Low levels of a potential that changes its power, bounded by tangent power laws

In the continuum in three dimensions, H = −∇² + V(r) (ħ = 1, mass ½), with V(r) = 30(1 + r²)^(3/2). A level (n,ℓ) has n radial nodes and angular momentum ℓ. Bound (0,0), (0,1), (1,0), (0,2), (1,1), (0,3), (2,0), (2,1) and (1,3), with errors relative to each level's kinetic energy.

Bounds are rounded outwards (lower ones down, upper ones up). Errors and gaps come from the printed numbers.

Here V′ = 90r√(1 + r²) is positive, and V″ = 90(1 + 2r²)/√(1 + r²). If V is a convex function of h(r), each tangent c + a h lies below V and bounds every level from below, by min–max. Concavity gives upper bounds. Any contact radius t is valid. The tables round the best t, and give the tangent's a and c, the level in the potential a h, and the bound that results. Errors are measured from the middle of the node count's intervals, in the last table.

For h = r², rV″ − V′ = 90r³/√(1 + r²) is positive, so V is convex in h. Then a = 45√(1 + t²) and c = 15(2 − t²)√(1 + t²). The oscillator gives E ≥ c + M√a, with M = 4n + 2ℓ + 3. This is best where t³V′ = 90t⁴√(1 + t²) equals 0.5M².
level | M | t | a | c | level of a h | lower | error
(0,0) | 3 | 0.46 | 49.533 | 29.528 | 21.114 | 50.64 | 2.7%
(0,1) | 5 | 0.59 | 52.2485 | 28.770 | 36.142 | 64.91 | 2.4%
(1,0) | 7 | 0.69 | 54.67 | 27.77 | 51.76 | 79.5 | 4.1%
(0,2) | 7 | 0.69 | 54.673 | 27.772 | 51.759 | 79.53 | 2.1%
(1,1) | 9 | 0.77 | 56.795 | 26.64 | 67.83 | 94.4 | 4.3%
(0,3) | 9 | 0.77 | 56.795 | 26.639 | 67.826 | 94.46 | 1.9%
(2,0) | 11 | 0.85 | 59.06 | 25.15 | 84.54 | 109.6 | 5.2%
(2,1) | 13 | 0.91 | 60.843 | 23.77 | 101.40 | 125.1 | 5.3%
(1,3) | 13 | 0.91 | 60.843 | 23.77 | 101.40 | 125.1 | 4.1%

For h = r³, rV″ − 2V′ = −90r/√(1 + r²) is negative, so V is concave in h. Then a = 30√(1 + t²)/t and c = 30√(1 + t²). By scaling, E ≤ c + ε a^(2/5), where ε is a node-count bound for −∇² + r³.
level | ε | t | a | c | level of a h | upper | error
(0,0) | 3.4506 | 0.48 | 69.33 | 33.28 | 18.80 | 52.1 | 11%
(0,1) | 6.1919 | 0.6 | 58.31 | 34.99 | 31.49 | 66.5 | 6.3%
(1,0) | 9.5221 | 0.71 | 51.82 | 36.79 | 46.19 | 83.0 | 9.0%
(0,2) | 9.1491 | 0.7 | 52.31 | 36.62 | 44.55 | 81.2 | 4.2%
(1,1) | 12.759 | 0.79 | 48.40 | 38.23 | 60.22 | 98.5 | 7.4%
(0,3) | 12.274 | 0.78 | 48.78 | 38.05 | 58.11 | 96.2 | 3.1%
(2,0) | 16.37 | 0.87 | 45.71 | 39.76 | 75.52 | 115.3 | 7.7%
(2,1) | 19.918 | 0.94 | 43.801 | 41.173 | 90.332 | 131.6 | 7.0%
(1,3) | 19.536 | 0.93 | 44.05 | 40.97 | 88.80 | 129.8 | 4.9%

A validated node count gives the true levels. They are shown with the gap between the best bounds above, the uncertified kinetic energy and mean radius, and the local power 1 + rV″/V′ there:
level | E between | envelope gap | ⟨T⟩ | ⟨r⟩ | power
(0,0) | 50.930 and 50.931 | 14% | 10.8 | 0.421 | 2.15
(0,1) | 65.346 and 65.347 | 8.6% | 18.4 | 0.555 | 2.24
(1,0) | 80.599 and 80.600 | 13% | 26.8 | 0.611 | 2.27
(0,2) | 80.089 and 80.090 | 6.3% | 26.3 | 0.659 | 2.30
(1,1) | 95.912 and 95.913 | 12% | 35.1 | 0.699 | 2.33
(0,3) | 95.129 and 95.130 | 5.0% | 34.5 | 0.746 | 2.36
(2,0) | 111.90 and 111.91 | 13% | 44.0 | 0.745 | 2.36
(2,1) | 127.921 and 127.922 | 12% | 52.9 | 0.813 | 2.40
(1,3) | 127.231 and 127.232 | 9.0% | 52.4 | 0.848 | 2.42

Of the eight steps between these levels in order of energy, the envelopes prove (0,0) < (0,1), (0,1) < (0,2), (1,0) < (0,3), (1,1) < (2,0) and (2,0) < (1,3). Convexity in r² itself (Baumgartner–Grosse–Martin) puts (1,0) above (0,2), (1,1) above (0,3) and (2,1) above (1,3), in fact by 0.51, 0.78 and 0.69.